²⁴Na in Elliott's model with Majorana exchange and spin–orbit coupling: Casimir bounds

²⁴Na is modelled as three protons and five neutrons in the sd shell, a finite basis of six oscillator orbitals, outside ¹⁶O. In MeV,
H = −0.05 Q·Q − 0.2 M − 0.5 Σl·s,
where Q = Σ √(16π/5) r²Y₂ is Elliott's quadrupole operator within the shell (oscillator length 1), M sums the exchange of positions over all pairs, and Σl·s is the spin–orbit coupling. Bound the ground-state energy E.

Bounds are rounded outwards (lower ones down, upper ones up). Gaps come from the printed numbers.

E is at least the sum of the terms' separate minima, which group theory bounds. Q·Q = 4C − 3L(L + 1) ≤ 4C, with the SU(3) Casimir C = λ² + μ² + λμ + 3λ + 3μ. The orbital symmetry is a Young diagram of 8 boxes, with at most four columns (for the four spin–isospin states), the first two holding at least 5. Its greatest C comes from giving its rows to orbitals (n_z, n_x, n_y) in an extreme order, with λ = Σ(n_z − n_x) and μ = Σ(n_x − n_y). For [4 3 1],
4·(2,0,0) + 3·(1,1,0) + (1,0,1) = (12, 3, 1), so (λ, μ) = (9, 2) and C = 136.
Another order gives 4·(2,0,0) + 3·(1,1,0) + (0,2,0) = (11, 5, 0), so (λ, μ) = (6, 5) and C = 124.
M is fixed by the diagram, as pairs in a row minus pairs in a column: 9 − 5 = 4.
The best eight of the twelve diagrams are:
diagram | quanta | (λ, μ) | C | M | −0.2 C − 0.2 M
[4 3 1] | (12, 3, 1) | (9, 2) | 136 | 4 | −28
[4 2 2] | 4·(2,0,0) + 2·(1,1,0) + 2·(1,0,1) = (12, 2, 2) | (10, 0) | 130 | 2 | −26.4
[4 2 1 1] | 4·(2,0,0) + 2·(1,1,0) + (1,0,1) + (0,2,0) = (11, 4, 1) | (7, 3) | 109 | 0 | −21.8
[3 3 2] | 3·(2,0,0) + 3·(1,1,0) + 2·(1,0,1) = (11, 3, 2) | (8, 1) | 100 | 0 | −20
[3 3 1 1] | 3·(2,0,0) + 3·(1,1,0) + (1,0,1) + (0,2,0) = (10, 5, 1) | (5, 4) | 88 | −2 | −17.2
[4 1 1 1 1] | 4·(2,0,0) + (1,1,0) + (1,0,1) + (0,2,0) + (0,1,1) = (10, 4, 2) | (6, 2) | 76 | −4 | −14.4
[3 2 2 1] | 3·(2,0,0) + 2·(1,1,0) + 2·(1,0,1) + (0,2,0) = (10, 4, 2) | (6, 2) | 76 | −4 | −14.4
[3 2 1 1 1] | 3·(2,0,0) + 2·(1,1,0) + (1,0,1) + (0,2,0) + (0,1,1) = (9, 5, 2) | (4, 3) | 58 | −7 | −10.2

Next, l·s is 1 in d5/2, 0 in s1/2 and −3/2 in d3/2. Filling in that order with protons and with neutrons, Σl·s ≤ [3·1] + [5·1] = 8. Together, E ≥ −28 − 0.5·8 = −32 MeV.

The density-matrix conditions DQG (⟨O†O⟩ ≥ 0 for O quadratic in the nucleon operators) and T1, T2 (⟨O†O + OO†⟩ ≥ 0 for cubic O), averaged over isospin with ⟨T²⟩ ≥ 2, treat the terms together. The caps Q·Q ≤ 544, M ≤ 4 and Σl·s ≤ 8 can be added to them. Gaps to the best upper bound are shares of the quadrupole energy's cap, 27.2 MeV, and the relaxations' means are uncertified.
method | bound | gap | ⟨Q·Q⟩ | ⟨M⟩ | ⟨Σl·s⟩ | time
separate minima | ≥ −32.00 | 14% | – | – | – | –
DQG | ≥ −37.29 | 34% | 707.18 | 6.83 | 1.11 | 70 ms
DQG, caps | ≥ −30.85 | 10% | 544.00 | 4.00 | 5.70 | 80 ms
DQG, T1, T2 | ≥ −32.13 | 15% | 612.77 | 5.59 | 0.73 | 0.8 s
DQG, T1, T2, caps | ≥ −30.05 | 7.3% | 544.00 | 4.00 | 4.08 | 0.8 s
Hartree–Fock | ≤ −25.20 | – | 470.75 | 3.91 | 1.77 | 0.2 s
diagonalization | ≤ −28.07 | – | 531.58 | 3.73 | 1.49 | 3 s

The DQG optimum exceeds Q·Q's cap by 163.18 and M's cap by 2.83. Adding one cap alone raises its bound to −30.86 for Q·Q and −34.33 for M, and the other changes nothing to these digits. With T1 and T2, the optimum exceeds Q·Q's cap by 68.77 and M's cap by 1.59. Bounding only the mean of T² admits states of lower isospin, for which these caps needn't hold. In the best trial state, the terms fall short of their caps by 0.05·(544 − 531.58) ≈ 0.62 MeV (Q·Q), 0.2·(4 − 3.73) ≈ 0.05 MeV (M) and 0.5·(8 − 1.49) ≈ 3.26 MeV (Σl·s). In all, −30.05 ≤ E ≤ −28.07 MeV, with the lower bound from the row for DQG, T1, T2 and caps, whose own certificate isn't printed. Since no other term can pass its cap, the ground state has ⟨Q·Q⟩ ≥ (28.07 − 0.2·4 − 0.5·8)/0.05 ≥ 465.